Heat-bath dynamics of a solid-on-solid interface between two walls

Each site of an infinite chain has a height from 0 to 2. A configuration's weight has a factor 1/3 for each step of size 1, 1/9 for each step of size 2 and 4 for each site of height 0. At rate 1 each site is redrawn given all the others. Bound the generator's gap Δ in equilibrium.

All bounds are rounded outwards (lower ones down, upper ones up). The percentage width comes from the printed bounds, as does the percentage after “at least”, which is rounded down.

Minus the generator is H = Σhᵢ, with projectors hᵢ = 1 − (conditional average over site i). In each context, with a dot for that site, the odds of 0:1:2 are
324:9:1 in 0·0
36:9:1 in 0·1 1·0
4:1:1 in 0·2 2·0
4:9:1 in 1·1
4:9:9 in 1·2 2·1
4:9:81 in 2·2

Path coupling gives Δ ≥ κ if a one-site difference between two copies always heals faster, by κ, than it spreads. The difference heals at rate 1, and spreads at the total variation by which it shifts a neighbour's law. When the site beyond is 0, 1, 2, that is:
difference | either side | worst total
0/1 | 720/3841, 80/161, 16/33 | 160/161
0/2 | 152/501, 152/253, 98/141 | 196/141
1/2 | 10/69, 26/77, 234/517 | 468/517
So κ = 1 − 196/141 = −55/141, which fails.

H² is H plus anticommutators, and only nearby ones can be negative. They obey {hᵢ,hⱼ} ≥ −c(hᵢ + hⱼ), with c the largest canonical correlation below 1 between the two sites, given the rest. The leading cases, one for each nonzero value:
context | joint weights | c²
0··0 | [[1296,36,4], [36,9,1], [4,1,1]] | 0.0473
0··1 | [[1296,324,36], [36,81,9], [4,9,9]] | 0.114
0··2 | [[1296,324,324], [36,81,81], [4,9,81]] | 0.158
1··1 | [[144,36,4], [36,81,9], [4,9,9]] | 0.275
1··2 | [[144,36,36], [36,81,81], [4,9,81]] | 915607x² − 389916x + 27648 = 0, x = 0.336
2··2 | [[16,4,4], [4,9,9], [4,9,81]] | 0.427
So c ≤ 0.654: H² ≥ (1 − 2c)H has coefficient −0.308 and fails.

The transfer matrix on 0, 1, 2 is [[36,3,1], [12,9,3], [4,3,9]]/9. From 81x³ − 486x² + 680x − 256 = 0 its top eigenvalue is 4.168, with left vector (1, 0.1101, 0.04667) and right (1, 0.4406, 0.1867). Unrounded, these give P(00) = 0.9078, P(01) = 0.0333, P(02) = 0.0047, P(10) = 0.0333, P(11) = 0.0110, P(12) = 0.0016, P(20) = 0.0047, P(21) = 0.0016, P(22) = 0.0020.

Upper bounds. A test function Σₓe^(ikx)uₓ gives Δ ≤ f/S, its Dirichlet form over its variance, per site. Below, [w] is 1 where the string w occurs and 0 elsewhere. For u = height at k = 0, f sums probability × rate × |change|² over one direction of each move that contributes: 0(1→0)0 0.02420 × 162/167 × 1; 0(1→0)1 0.007997 × 18/23 × 1; 0(1→0)2 0.001130 × 2/3 × 1; 0(2→0)0 0.002689 × 162/167 × 4; 0(2→0)1 0.0008886 × 18/23 × 4; 0(2→0)2 0.001130 × 2/3 × 4; 0(2→1)0 0.002689 × 9/334 × 1; 0(2→1)1 0.0008886 × 9/46 × 1; 0(2→1)2 0.001130 × 1/6 × 1; 1(1→0)0 0.007997 × 18/23 × 1; 1(1→0)1 0.002643 × 2/7 × 1; 1(1→0)2 0.0003732 × 2/11 × 1; 1(2→0)0 0.0008886 × 18/23 × 4; 1(2→0)1 0.0002936 × 2/7 × 4; 1(2→0)2 0.0003732 × 2/11 × 4; 1(2→1)0 0.0008886 × 9/46 × 1; 1(2→1)1 0.0002936 × 9/14 × 1; 1(2→1)2 0.0003732 × 9/22 × 1; 2(1→0)0 0.001130 × 2/3 × 1; 2(1→0)1 0.0003732 × 2/11 × 1; 2(1→0)2 0.00005271 × 2/47 × 1; 2(2→0)0 0.001130 × 2/3 × 4; 2(2→0)1 0.0003732 × 2/11 × 4; 2(2→0)2 0.0004744 × 2/47 × 4; 2(2→1)0 0.001130 × 1/6 × 1; 2(2→1)1 0.0003732 × 9/22 × 1; 2(2→1)2 0.0004744 × 9/94 × 1. S is the Fourier sum of the covariances at all distances, and both come from unrounded values. The best few distinct bounds from each length of string, with k the best multiple of π/2 or π/3 for each u:
u | mean | covariance at distance 0, 1, … | k | S | f | Δ ≤
height | 0.0624 | 0.0750, 0.0213, 0.00607 | 0 | 0.1345 | 0.06271 | 0.467
[0] | 0.946 | 0.0512, 0.0132, 0.00355 | 0 | 0.0874 | 0.0441 | 0.505
[2] | 0.00824 | 0.00817, 0.00191, 0.000483 | 0 | 0.013313 | 0.0070816 | 0.532
[0] − [1] | 0.900 | 0.182, 0.0422, 0.0106 | 0 | 0.29543 | 0.16066 | 0.544
[00] | 0.908 | 0.0837, 0.0472, 0.0121 | 0 | 0.211 | 0.121 | 0.574
[22] | 0.00198 | 0.00197, 0.000471, 0.000110 | 0 | 0.003210 | 0.002586 | 0.806
[000] | 0.871 | 0.112, 0.0771, 0.0435 | 0 | 0.3839 | 0.2406 | 0.627
[001] | 0.0320 | 0.0310, −0.00102, −0.00102 | 0 | 0.02623 | 0.02425 | 0.925
Optimizing u on 2, 3, 4, 5 sites (6, 18, 54, 162 parameters, 0.2 s) gives Δ ≤ 0.453, 0.438, 0.432, 0.430 at k = 0.

Lower bounds. Let εₘ be the least nonzero level of m consecutive terms with the worst fixed boundary. Terms more than 1 apart commute, so their products are ≥ 0, and ‖h‖ ≤ 1. Squaring the block and adding its translates, as Knabe did, then gives Δ ≥ (mεₘ − 1)/(m − 1), which no length below makes positive. Gosset and Mozgunov's weights j(m + 1 − j) on the terms give (35/32)(ε₅ − 1/7) at m = 5. A semidefinite program also finds a γ for which H² − γH splits into positive m-term pieces and positive distant products, so Δ ≥ γ.
m | largest matrix | εₘ ≥ | that boundary | Gosset–Mozgunov | unknowns in the program | γ | seconds
2 | 9 | 0.3468 | 2…2 | none | 27 | fails (≈ −0.0070) | 0.03
3 | 27 | 0.2032 | 2…2 | none | 324 | 0.148 | 0.2
4 | 81 | 0.1781 | 2…2 | none | 3159 | 0.262 | 7
5 | 243 | 0.1896 | 2…2 | 0.0511 | – | not run | 0.2

So 0.262 ≤ Δ ≤ 0.430, a width of 39% of the upper bound. The level ε₅ ≤ 0.1897, with 8.4, 25.1, 33.0, 25.1, 8.4% of its energy on successive terms, lies at least 27% below Δ: the ends put it inside the bulk gap.